Is there a bond in the 5gσg state of He₂³⁺?

An electron in ℝ³ has H = −½Δ − 2/r_A − 2/r_B in atomic units, with A and B fixed R apart. In ξ = (r_A+r_B)/R and η = (r_B−r_A)/R, the level that becomes 5g in the united atom, 5gσg, has axial angular momentum m = 0, no node in ξ and 4 nodes in η. With its energy E(R), does W = E + 4/R have a well, or dip under its limit at infinite R?

Bounds are rounded outwards (lower ones down, upper ones up), with the well's depth rounded down and distances after "good to" up. The percentage comes from the printed numbers.

At large R, 5gσg becomes the symmetric pair of n = 3 parabolic states with n₁ = 0, n₂ = 2, at −2/9. There W ≈ −2/9 + 2/R − 9/R² − 36/R³ (uncertified), which repels at long range through the charges 2 and 1 of the fragments.

With E = −2p²/R², 2r_Ar_B(H−E) is the sum of X = −∂(ξ²−1)∂ + p²(ξ²−1) − 4Rξ on ξ > 1 and Y = −∂(1−η²)∂ + p²(1−η²) on |η| < 1. X's lowest eigenvalue α and Y's fifth β grow with p and cancel at the level, so 5gσg lies above a trial energy exactly when α + β > 0 there. On Laguerre and Legendre series, X and Y are diagonal plus a sum of squares. Dropping the squares beyond a cut gives exact floors under α and β, and zeroing the coefficients beyond it gives ceilings.
An uncertified scan of the curve suggests three distances, and their energies the trial value W = −0.164, where p² = 2R + 0.082R²:
R = 10, p² ≈ 28.200: α ≥ −33 and β ≥ 35, so α + β ≥ 2.
R = 15, p² ≈ 48.450: α ≤ −49.85 and β ≤ 49.81, so α + β ≤ −0.04.
R = 20, p² ≈ 72.800: α ≥ −67.1 and β ≥ 67.3, so α + β ≥ 0.2.
So W is under −0.164 at 15 but above it at 10 and 20, and has a minimum between. Shorter cuts at N Laguerre and L Legendre terms of the right parity show how many that takes:
N | L | W(10) ≥ | W(15) ≤ | W(20) ≥ | well? | time
2 | 4 | −0.1152 | −0.1598 | −0.1849 | undecided | 7 ms
2 | 5 | −0.1018 | −0.1642 | −0.1752 | undecided | 7 ms
2 | 6 | −0.1016 | −0.1644 | −0.1639 | yes | 7 ms
3 | 7 | −0.0985 | −0.1645 | −0.1626 | yes | 7 ms

Closer triples narrow it. W(16) is at least 0.00070 under W(15) and 0.00027 under W(17). W(16.2) is at least 4.2×10⁻⁶ under W(16) and 2.9×10⁻⁵ under W(16.4). W(16.12) is at least 2.2×10⁻⁷ under W(16.1) and 1.2×10⁻⁷ under W(16.14). So a minimum lies within 0.02 of 16.12, where W ≤ −0.16526.

Here are more enclosures along 5gσg. The kinetic energy T, and W's slope, which the virial theorem gives as −(W+T)/R from unrounded values, are uncertified.
R | E | W + 2/9 | T | slope
9.7 | [−0.4989, −0.4988] | [0.1356, 0.1358] | 0.501 | −0.043
13 | [−0.4644, −0.4643] | [0.0655, 0.0657] | 0.254 | −0.0075
16 | [−0.4153, −0.4152] | [0.0569, 0.0571] | 0.167 | −0.00011
20 | [−0.3626, −0.3625] | [0.0596, 0.0598] | 0.148 | 0.00074
22.5 | [−0.3394, −0.3393] | [0.0606, 0.0607] | 0.162 | −1×10⁻⁵
26 | [−0.3173, −0.3172] | [0.0587, 0.0589] | 0.187 | −0.00093
40 | [−0.2787, −0.2786] | [0.0435, 0.0437] | 0.215 | −0.00090

To cover the gaps between these points, note that the product RE falls as R grows, with slope −T. So a floor under E at R keeps W ≥ −0.168 inwards as far as (RE + 4)/(−0.168):
E(22.5) ≥ −0.3394 gives RW ≥ −3.6365, good to 21.65.
E(21.65) ≥ −0.3465 gives RW ≥ −3.501725, good to 20.85.
E(20.85) ≥ −0.3539 gives RW ≥ −3.378815, good to 20.12.
E(20.12) ≥ −0.3613 gives RW ≥ −3.269356, good to 19.47.
E(19.47) ≥ −0.3684 gives RW ≥ −3.172748, good to 18.89.
E(18.89) ≥ −0.3752 gives RW ≥ −3.087528, good to 18.38.
E(18.38) ≥ −0.3816 gives RW ≥ −3.013808, good to 17.94.
E(17.94) ≥ −0.3873 gives RW ≥ −2.948162, good to 17.55.
E(17.55) ≥ −0.3926 gives RW ≥ −2.89013, good to 17.21.
E(17.21) ≥ −0.3973 gives RW ≥ −2.837533, good to 16.9.
In all, 26 steps reach 0, the shortest 0.25 long at R = 16.1. W ≥ −0.166 takes 56 steps (0.2 s). W ≥ −0.16535 takes 175 steps (0.9 s).

So the least W for R ≤ 22.5 is in [−0.16535, −0.16526], a gap of 2.4% of the depth 0.00371 that comes next. Leaving the well outwards costs at least 0.00371 hartree, as W(22.5) ≥ −0.16155. Its bottom is at least 0.056 above −2/9, so this well is only metastable.